Weighted Anderson clusters for the spin-½ Heisenberg dimer–plaquette chain

Each cell n ∈ ℤ has spins aₙ, bₙ, cₙ and dₙ of length ½ (ħ = 1), and

H = Σₙ [aₙ·bₙ + aₙ·cₙ + bₙ·dₙ + cₙ·dₙ + 0.75 bₙ·cₙ + 0.25 dₙ·aₙ₊₁].

Bound the ground-state energy per cell, e, by sharing each coupling among its copies in a finite cluster, equally and then optimally.

Gaps come from the printed, rounded bounds.

If the translates of K add up to H, then e is at least K's lowest level. All bounds are verified and rounded outwards. On the consecutive sites a₁, b₁, c₁, d₁, a₂ (written a₁…a₂), equal shares give

K = a₁·b₁ + a₁·c₁ + b₁·d₁ + c₁·d₁ + (3/4) b₁·c₁ + (1/4) d₁·a₂.

The sectors of K begin at −1.82324 for total spin ½ (5 multiplets), −0.786 for 3/2 (4) and 1.25 for 5/2 (1). The lowest is a root of 16λ³ + 40λ² + 17λ − 5. So e ≥ −1.8233.

On a₁…a₃, equal shares give

K = (1/2) (a₁·b₁ + a₂·b₂ + a₁·c₁ + a₂·c₂ + b₁·d₁ + b₂·d₂ + c₁·d₁ + c₂·d₂) + (3/8) (b₁·c₁ + b₂·c₂) + (1/8) (d₁·a₂ + d₂·a₃).

The sectors of K begin at −1.82032 for total spin ½ (42 multiplets), −1.337 for 3/2 (48), −0.794 for 5/2 (27), 0.204 for 7/2 (8) and 1.25 for 9/2 (1). So e ≥ −1.8204.

The lowest multiplet has ⟨b₁·d₁⟩ = −0.499 and ⟨b₂·d₂⟩ = −0.495; ⟨c₁·d₁⟩ = −0.499 and ⟨c₂·d₂⟩ = −0.495; ⟨d₁·a₂⟩ = −0.040 and ⟨d₂·a₃⟩ = −0.090. To first order, moving part of a positive coupling to a copy with a higher mean raises the level. Optimizing and rounding gives

K = 0.02 a₁·b₁ + 0.98 a₂·b₂ + 0.02 a₁·c₁ + 0.98 a₂·c₂ + 0.34 b₁·d₁ + 0.66 b₂·d₂ + 0.34 c₁·d₁ + 0.66 c₂·d₂ − 0.24 b₁·c₁ + 0.99 b₂·c₂ + 0.16 d₁·a₂ + 0.09 d₂·a₃.

The sectors of K begin at −1.817622 for total spin ½, −1.791 for 3/2, −1.283 for 5/2, −0.56 for 7/2 and 1.25 for 9/2. So e ≥ −1.81763. This cluster's −1.81761 in the table below uses the shares before rounding.

Matrix-product states of bond dimension χ give e ≤ −1.574 (χ = 2), −1.81723 (χ = 4) and −1.817393 (χ = 8 to 48). For 14 of the 34 clusters tried, picked by their results, the table has the lower bound with equal shares, that level's total spin, and the bound with optimized shares. A gap is the distance to −1.817393 as a fraction of |e| ≈ 1.817393.

cluster | spins | states | equal shares | total spin | gap | optimized | gap | time
a₁…a₂ | 5 | 32 | −1.8233 | ½ | 0.33% | −1.8233 | 0.33% | 0.01 s
d₁…a₃ | 6 | 64 | −1.8187 | 1 | 0.072% | −1.8187 | 0.072% | 0.02 s
a₁…c₂ | 7 | 128 | −1.8195 | ½ | 0.12% | −1.8187 | 0.072% | 0.05 s
b₁…a₃ | 8 | 256 | −1.8210 | 0 | 0.20% | −1.8187 | 0.072% | 0.04 s
a₁…a₃ | 9 | 512 | −1.8204 | ½ | 0.17% | −1.81761 | 0.012% | 0.08 s
b₁…b₃ | 9 | 512 | −1.993 | ½ | 9.7% | −1.81831 | 0.050% | 0.1 s
c₁…c₃ | 9 | 512 | −1.993 | ½ | 9.7% | −1.81831 | 0.050% | 0.1 s
d₁…d₃ | 9 | 512 | −1.8204 | ½ | 0.17% | −1.81761 | 0.012% | 0.09 s
b₁…c₃ | 10 | 1024 | −1.81782 | 1 | 0.023% | −1.81763 | 0.013% | 0.05 s
d₁…a₄ | 10 | 1024 | −1.81833 | 0 | 0.052% | −1.81755 | 0.0086% | 0.09 s
a₁…c₃ | 11 | 2048 | −1.8186 | ½ | 0.066% | −1.817491 | 0.0054% | 0.2 s
b₁…a₄ | 12 | 4096 | −1.8187 | 1 | 0.072% | −1.817452 | 0.0032% | 0.4 s
a₁…a₄ | 13 | 8192 | −1.8194 | ½ | 0.11% | −1.817442 | 0.0027% | 0.6 s
d₁…a₅ | 14 | 16384 | −1.81826 | 1 | 0.048% | −1.817425 | 0.0018% | 2 s

So −1.817425 ≤ e ≤ −1.817393. The lower bound comes from the row d₁…a₅, by a separate certificate that is not printed. On a₁…c₃ optimizing gains 0.001109. With the rest kept equal, reweighting aₙ·bₙ, aₙ·cₙ, bₙ·dₙ and cₙ·dₙ alone recovers over 99.9% of the unrounded gain; bₙ·cₙ alone, under 0.1%; dₙ·aₙ₊₁ alone, 0.1% (separate gains need not add up).

On d₁…a₅, the rounded shares below, listed from left to right, prove e ≥ −1.81754. This cluster's −1.817425 in the table above uses the shares before rounding. At the optimum, some state of the lowest level gives all copies of a term one mean. The means are uncertified.

term | copies' means at equal shares | new shares | common mean at the optimum | trial state
aₙ·bₙ | −0.50, −0.50, −0.50 | 0.17, 0.51, 0.32 | −0.499 | −0.499
aₙ·cₙ | −0.50, −0.50, −0.50 | 0.17, 0.51, 0.32 | −0.499 | −0.499
bₙ·dₙ | −0.50, −0.50, −0.50 | 0.34, 0.51, 0.15 | −0.499 | −0.499
cₙ·dₙ | −0.50, −0.50, −0.50 | 0.33, 0.52, 0.15 | −0.499 | −0.499
bₙ·cₙ | 0.25, 0.25, 0.25 | 0.25, 0.25, 0.25 | 0.250 | 0.250
dₙ·aₙ₊₁ | −0.07, −0.03, −0.03, −0.07 | 0.02, 0.11, 0.1, 0.02 | −0.040 | −0.040

Periodic rings have the uncertified energies per cell −1.8187 for 2 cells (below [−1.817425, −1.817393]), −1.817350 for 3 (above) and −1.817396 for 4 (inside).